Ground-state bootstrap of a pair of double wells

On the whole of ℝ², with ħ = 1, H = ½(p_x² + p_y²) + V and
  V = −(x² + y²) + (x⁴ + y⁴) + 0.1(x − y)⁴.
Bound the ground energy E₀ on both sides.

Bounds, including derived ones, are rounded outwards (lower ones down, upper ones up). Widths and growth factors come from the printed numbers, and keep two significant digits.

Expanded, V = 1.1x⁴ − 0.4x³y + 0.6x²y² − 0.4xy³ + 1.1y⁴ − x² − y². The ground state is invariant under (x, y) → (−x, −y) and (x, y) → (y, x). The partial derivatives of V are
  V_x = 4.4x³ − 1.2x²y + 1.2xy² − 0.4y³ − 2x
  V_y = −0.4x³ + 1.2x²y − 1.2xy² + 4.4y³ − 2y
Stationarity, ⟨[H, O]⟩ = 0, gives
  O = xp_x: ⟨p_x²⟩ = 4.4⟨x⁴⟩ − 1.2⟨x³y⟩ + 1.2⟨x²y²⟩ − 0.4⟨xy³⟩ − 2⟨x²⟩
So E₀ = ⟨ε⟩, with ε = 3.3x⁴ − 1.2x³y + 1.8x²y² − 1.2xy³ + 3.3y⁴ − 2x² − 2y².

Every state has ⟨O†O⟩ ≥ 0, and the ground state also has ⟨O†[H, O]⟩ ≥ 0, as O cannot lower its energy. For O = ∂_x + W, with a polynomial W, these are ⟨P⟩ ≥ 0 and ⟨N⟩ ≥ 0, where
  P = xV_x + W² − W_x, N = ½V_xx − 2WV_x + 0.5|∇W|², and likewise in the other variables.

From below:
  O = ∂_x + x − 0.2y: P₁ = 4.4x⁴ − 1.2x³y + 1.2x²y² − 0.4xy³ − x² − 0.4xy + 0.04y² − 1
  O = ∂_y − 0.2x + y: P₂ = −0.4x³y + 1.2x²y² − 1.2xy³ + 4.4y⁴ + 0.04x² − 0.4xy − y² − 1
  ε − 0.5P₁ − 0.5P₂ = 1.1x⁴ − 0.4x³y + 0.6x²y² − 0.4xy³ + 1.1y⁴ − 1.52x² + 0.4xy − 1.52y² + 1
This equals 0.1 + vᵀGv, where the positive pivots of G's Gaussian elimination show that it is a sum of squares:
  v = (y², xy, x², 1), G = [1.1, −0.2, 0.25, −0.76; −0.2, 0.1, −0.2, 0.2; 0.25, −0.2, 1.1, −0.76; −0.76, 0.2, −0.76, 0.9], pivots ≈ 1.1, 0.064, 0.67, 0.029
Hence E₀ ≥ 0.1.

From above:
  O = ∂_x + 2.8x − 0.1y: N₃ = −24.64x⁴ + 7.6x³y − 6.96x²y² + 2.48xy³ − 0.08y⁴ + 17.8x² − 1.6xy + 0.6y² + 2.925
  O = ∂_y − 0.1x + 2.8y: N₄ = −0.08x⁴ + 2.48x³y − 6.96x²y² + 7.6xy³ − 24.64y⁴ + 0.6x² − 1.6xy + 17.8y² + 2.925
  −ε − 0.15N₃ − 0.15N₄ = 0.408x⁴ − 0.312x³y + 0.288x²y² − 0.312xy³ + 0.408y⁴ − 0.76x² + 0.48xy − 0.76y² − 0.8775
This equals −1.48 + vᵀGv:
  v = (y², xy, x², 1), G = [0.408, −0.156, 0.09, −0.38; −0.156, 0.108, −0.156, 0.24; 0.09, −0.156, 0.408, −0.38; −0.38, 0.24, −0.38, 0.6025], pivots ≈ 0.41, 0.048, 0.082, 0.022
Hence E₀ ≤ 1.48.

Give weight 1 to x and y and weight 2 to each momentum. Both conditions, for all O up to a total weight, and stationarity, for products of two such O, form a semidefinite program in the moments. Its least and greatest ⟨H⟩ bound E₀, and its duals are checked exactly. The width between the bounds is relative to the zero-point energy, E₀ − min V ≈ 1.30.

constraints | free moments | lower | upper | width | seconds
⟨V⟩ with position moments only | 5 | −0.5001 | none | — | 0.03
weight 2, without ⟨O†[H, O]⟩ ≥ 0 | 5 | 0.15 | none | — | 0.03
weight 2 (8 operators) | 5 | 0.15 | 1.45 | 1.0 | 0.06
weight 3 (16 operators) | 10 | 0.788 | 0.94 | 0.12 | 0.08
weight 4 (30 operators) | 16 | 0.800157 | 0.8044 | 0.0033 | 0.1
weight 5 (50 operators) | 25 | 0.80024312 | 0.800258 | 1.1×10⁻⁵ | 0.3
weight 6 (80 operators) | 35 | 0.80024352 | 0.80024366 | 1.1×10⁻⁷ | 1

Trial states give E₀ ≤ 0.821 (Hartree product) and E₀ ≤ 0.80024354 (44 oscillator states a variable). The bootstrap's upper bound passes the first at weight 4.

With constraints left out at weight 4, each bound's distance from the opposite end of the best interval, [0.80024352, 0.80024354], grows by the factor in brackets:

restriction | lower | upper
momenta appear in no product | 0.779 (×250) | 1.43 (×150)
no product of two momenta | 0.79949 (×8.7) | 0.8048 (×1.1)
no O above weight 2 mixes variables | 0.7917 (×99) | 0.843 (×10)
⟨O†O⟩ only without momenta | 0.29 (×5900) | 1.06 (×62)
⟨O†[H, O]⟩ ≥ 0 only to weight 3, stationarity kept | 0.788 (×140) | 0.94 (×34)

The same constraints bound other means. The further columns are uncertified.

mean of | certified at weight 4 | a loose optimum at weight 2, without ⟨O†[H, O]⟩ ≥ 0 | Hartree product state
x² | [0.3503, 0.3536] | 0.5582 | 0.34
xy | [0.0504, 0.0540] | 0.13 | 0 within 10⁻⁴
x⁴ | [0.3178, 0.3197] | 0.3179 | 0.30
p_x² | [0.7684, 0.7710] | 0.47 | 0.77

The loose optimum has ⟨x⁴⟩/⟨x²⟩² = 1.02, while the true ratio is in [2.541, 2.606]. O = x + y − 0.09x³ − 0.03x²y − 0.03xy² − 0.09y³ has zero mean, ⟨O[H, O]⟩ ≤ 0.8113 and ⟨O²⟩ ≥ 0.6603, so E₁ − E₀ ≤ 1.229 (diagonalization gives 1.211). The harmonic approximation min V + ½Σω, with min V ≈ −0.5 and ω ≈ 2, 2, gives 1.5, which is provably too high.